Bosons with density-assisted hopping on the kagome lattice at filling 1

Each site of the infinite kagome lattice (corner-sharing triangles) holds any number of bosons, n = b†b. A site has 4 neighbours.
H = −Σ_⟨ij⟩ K_ij + Σ u_i, with K_ij = b_i†b_j + (1/8)b_i†(n_i + n_j)b_j + h.c. and u = (5/2)n(n − 1).
Bound e, the lowest energy per site at mean density ⟨n⟩ = 1.

Bounds and percentage ranges are rounded outwards (lower ends down, upper ends up). Gaps and other percentages come from the printed numbers.

Anderson's bound writes H as a sum of overlapping cluster Hamiltonians h, each at least its lowest level. A chemical potential handles the density: replacing u by v = u + 1.4n shifts e by 1.4. Each h conserves N = Σ n, so small N can be diagonalized (levels at or near the minimum are rounded down, to certified floors). For the tail of large N, h is bounded by a sum of one-site floors, since K_ij ≤ κ_i + κ_j with κ = (7/8)n + ¼n².
A bond has h = −K₁₂ + ¼(v₁ + v₂). On |1, 1⟩, |2, 0⟩ (symmetrized) it is [0.7, −9/4; −9/4, 1.95]. For N = 0…4 the lowest levels are 0, −0.65, −1.0102, −1.007, −0.64. For whole n the floor is 0.375n² − 1.15n ≥ 0.7n − 2.2 on each end, so h ≥ 0.7N − 4.4, which is at least −0.9 from N = 5 on. So e ≥ −1.4 + 2 × (−1.0102) ≥ −3.421.

For the star of bonds around a site, let h be 0.55u + 0.85n at the centre, plus the mean of 0.45u + 1.25n − 2K over its 4 neighbours. For N = 0…8 the lowest levels are 0, −0.454, −0.746, −0.93, −1.0215, −1.0222, −0.932, −0.749, −0.475, and none is below −0.108 from there to N = 12. For whole n the floor is 0.875n² − 2.275n ≥ 0.6n − 2.25 on the centre and 0.15625n² − 0.40625n ≥ 0.6n − 1.6125 on each of 4 tips, so h ≥ 0.6N − 8.7, which is at least −0.9 from N = 13 on. The stars add up to H with u replaced by u + 2.1n, so e ≥ −2.1 − 1.0222 ≥ −3.123.

Trial states bound e from above. The best Gutzwiller product of one-site states that was found has probabilities P(0), P(1), … ≈ 0.273, 0.492, 0.200, 0.032, 0.003, <0.001, … with |⟨b⟩| = 0.97. From its unrounded amplitudes, on-site energy 1.5702 and hopping −4.515 give e ≤ −2.944. Products of clusters of 2 sites, holding 1/4 of the bonds, give −2.951. Those of 3 sites, holding 1/2 of the bonds, give −2.962.

In the table, a cluster's bonds first have equal weights within a class, each with its share of its ends. Then each u, n and bond gets its own weight. The chemical potential is optimized for every entry. Sectors up to the listed N are certified one by one, on symmetric states, which hold the lowest level by Perron–Frobenius. A double star is a bond and every bond that touches it. A star's rim is the bonds among its tips. 'With all neighbours' adds every adjacent site, and all bonds among them. Gaps from the reweighted bounds to −2.962 are relative to T = 4.49, the size of the hopping energy in the cluster product.
clusters | sites | N ≤ | states in the largest sector | e ≥ (equal) | e ≥ (reweighted) | gap | seconds
bonds | 2 | 24 | 13 | −3.421 | −3.421 | 10% | 0.1
triangles | 3 | 8 | 10 | −3.250 | −3.250 | 6.4% | 0.08
stars | 5 | 13 | 194 | −3.125 | −3.123 | 3.6% | 0.4
stars with their rims | 5 | 13 | 386 | −3.136 | −3.123 | 3.6% | 0.7
double stars | 7 | 21 | 46627 | −3.085 | −3.078 | 2.6% | 41
bonds with all neighbours | 7 | 21 | 46627 | −3.097 | −3.078 | 2.6% | 39

Once averaged over the lattice's symmetries, a state has the same ⟨n⟩, ⟨u⟩ and ⟨K⟩ throughout each class, and reweighting exploits that. The optimum of the equally weighted double stars has these uncertified averages:
part | averages | its best share of the class's u or K
α: 2 sites of degree 4 | ⟨n⟩ = 1.00, ⟨u⟩ = 1.41 | 0.67
β: 1 site of degree 2 | ⟨n⟩ = 1.00, ⟨u⟩ = 1.37 | 0.12
γ: 4 sites of degree 1 | ⟨n⟩ = 1.00, ⟨u⟩ = 1.31 | 0.21
1 bond α–α | ⟨K⟩ = 2.21 | 0.27
2 bonds α–β | ⟨K⟩ = 2.23 | 0.24
4 bonds α–γ | ⟨K⟩ = 2.23 | 0.49
After reweighting, ⟨u⟩ = 1.39 on sites and ⟨K⟩ = 2.23 on bonds. Leaving the weights of n, of u or of the bonds unoptimized gives −3.079, −3.084 or −3.083. With all weights free, also making equivalent sites agree on every P(n) up to n = 4 adds nothing visible. At the reweighted optimum (−3.078) the 7-site cluster has N = 7, and P(n) ≈ 0.250, 0.525, 0.200, 0.024, 0.001, <0.001, … on a site of degree 4, against 0.268, 0.499, 0.200, 0.031, 0.002, <0.001, … in the cluster product. Thus −3.078 ≤ e ≤ −2.962, and the Gutzwiller bound is too high by 0.40% to 3.0% of T.

With the hopping scaled by s, using reweighted stars:
s | e ≥ | Gutzwiller e ≤ | its largest |⟨b⟩|
1/4 | −0.221 | −0.063 | 0.62
1/2 | −1.010 | −0.827 | 0.89
3/4 | −2.029 | −1.842 | 0.95
5/4 | −4.251 | −4.091 | 0.98
As e is concave in s, the true hopping energy at s = 1 is at least (−4.251 + 2.962)/0.25 = −5.156 and at most (−2.962 + 1.01)/0.5 = −3.904.